Rydberg blockade on a 27-site patch of the kagome lattice, at detuning Δ = 1.5

27 atoms sit on a triangular grid of spacing 1 (dots are empty):
   1   .   .   .   .   .
 2   3   4   .   .   .   .
   .   5   .   .   .   .
 6   7   8   9  10  11  12
  13   .  14   .  15   .
16  17  18  19  20  21   .
   .  22   .  23   .   .
 .  24  25  26   .   .   .
   .   .  27   .   .   .
A radius of 2.3 blockades 119 pairs. No such pair may be doubly excited. In units of half the Rabi frequency, H = −Σ σˣᵢ − Δk on the allowed configurations, where k counts excited atoms and Δ = 1.5. Bound the lowest energy E₀.

Bounds, including those on Hψ/ψ, ⟨k⟩ and the cliques' levels, are rounded outwards (lower ones down, upper ones up). Widths come from the printed bounds.

Keeping the blockade only inside the cliques {1…5}, {6,7,13,16,17}, {8,9,14,18,19}, {10,11,12,15,21}, {20,23}, {22,24,25,26,27} enlarges the space, which can only lower the energy. Each clique is then a superatom whose drive grows as √size, with lowest level −(1.5 + √(2.25 + 4×5))/2 > −3.109 and −(1.5 + √(2.25 + 4×2))/2 > −2.351, so E₀ ≥ −5×3.109 − 2.351 = −17.896.

Off-diagonal elements are ≤ 0, so E₀ ≥ min Hψ/ψ for any ψ > 0 (Barta). The N(k) configurations with k excitations leave at most F(k) atoms free to be excited. Take ψ = 0.67ᵏ. Then Hψ/ψ (last column) is lowest for an excited set that leaves the most free:
k | N | such a set | its free atoms | F | −k/0.67 − 1.5k − 0.67F ≥
0 | 1 | {} | {1…27} | 27 | −18.09
1 | 27 | {1} | {6…27} | 22 | −17.74
2 | 232 | {1,12} | {6,7,8,9,13,14,16…20,22…27} | 17 | −17.38
3 | 770 | {1,6,12} | {9,14,18,19,20,22…27} | 11 | −16.35
4 | 908 | {1,6,9,12} | {22…27} | 6 | −16
5 | 299 | {9,12,13,23,24} | {1,2,3} | 3 | −16.98
6 | 8 | {1,6,9,12,23,24} | {} | 0 | −17.96
So this ψ gives E₀ ≥ −18.09. From above, ψ = 0.65ᵏ weights the rows by N×0.4225ᵏ ≈ 1, 11.4, 41.4, 58.1, 28.9, 4.03, 0.0455. The unrounded weights give ⟨k⟩ ≥ 2.792, so E₀ ≤ −(1.5 + 2/0.65)⟨k⟩ ≤ −12.77.

Now let ψ be any function of k. Barta gives E₀ ≥ −16.6 if every ratio r(k) = ψ(k+1)/ψ(k) has F(k)r(k) ≤ 16.6 − 1.5k − k/r(k−1). Rounding each down:
  r(0) = 16.6/27 → 0.6148
  r(1) = (16.6 − 1.5 − 1/0.6148)/22 → 0.6124
  r(2) = (16.6 − 3 − 2/0.6124)/17 → 0.6078
  r(3) = (16.6 − 4.5 − 3/0.6078)/11 → 0.6512
  r(4) = (16.6 − 6 − 4/0.6512)/6 → 0.7429
  r(5) = (16.6 − 7.5 − 5/0.7429)/3 → 0.7898
and finally 16.6 − 9 − 6/0.7898 ≈ 0.0031 ≥ 0. This is a tridiagonal eigenproblem with squared off-diagonals (k+1)F(k) = 27, 44, 51, 44, 30, 18. Rayleigh's upper bound replaces F(k) by its mean (k+1)N(k+1)/N(k), giving 27, 2²×232/27 ≈ 34.4, 3²×770/232 ≈ 29.9, 4²×908/770 ≈ 18.9, 5²×299/908 ≈ 8.23, 6²×8/299 ≈ 0.963.

Barta's and Rayleigh's bounds, each optimized separately, with parameters counted after symmetry and widths relative to the 4.5595 that driving provably gains below −9:
  ψ(k), from the two tridiagonal eigenvalues (6 parameters): [−16.5993, −12.8903], 81%
  a factor per excited atom (27 parameters, 0.3 s): [−16.6025, −13.3699], 71%
  × a function of k (32 parameters, 0.3 s): [−15.3665, −13.4096], 43%
  × a factor per free atom (57 parameters, 1 s): [−14.1738, −13.5302], 14%
  eigenvector (all 2245 configurations): [−13.5596, −13.5595]

Elsewhere ψ(k) gives [−5.40, −4.78] at Δ = −4, [−11.89, −9.40] at Δ = 0, [−18.56, −14.43] at Δ = 2 and [−120.90, −120.04] at Δ = 20. For large Δ the ends approach −6Δ − 18/Δ and −6Δ − 0.963/Δ.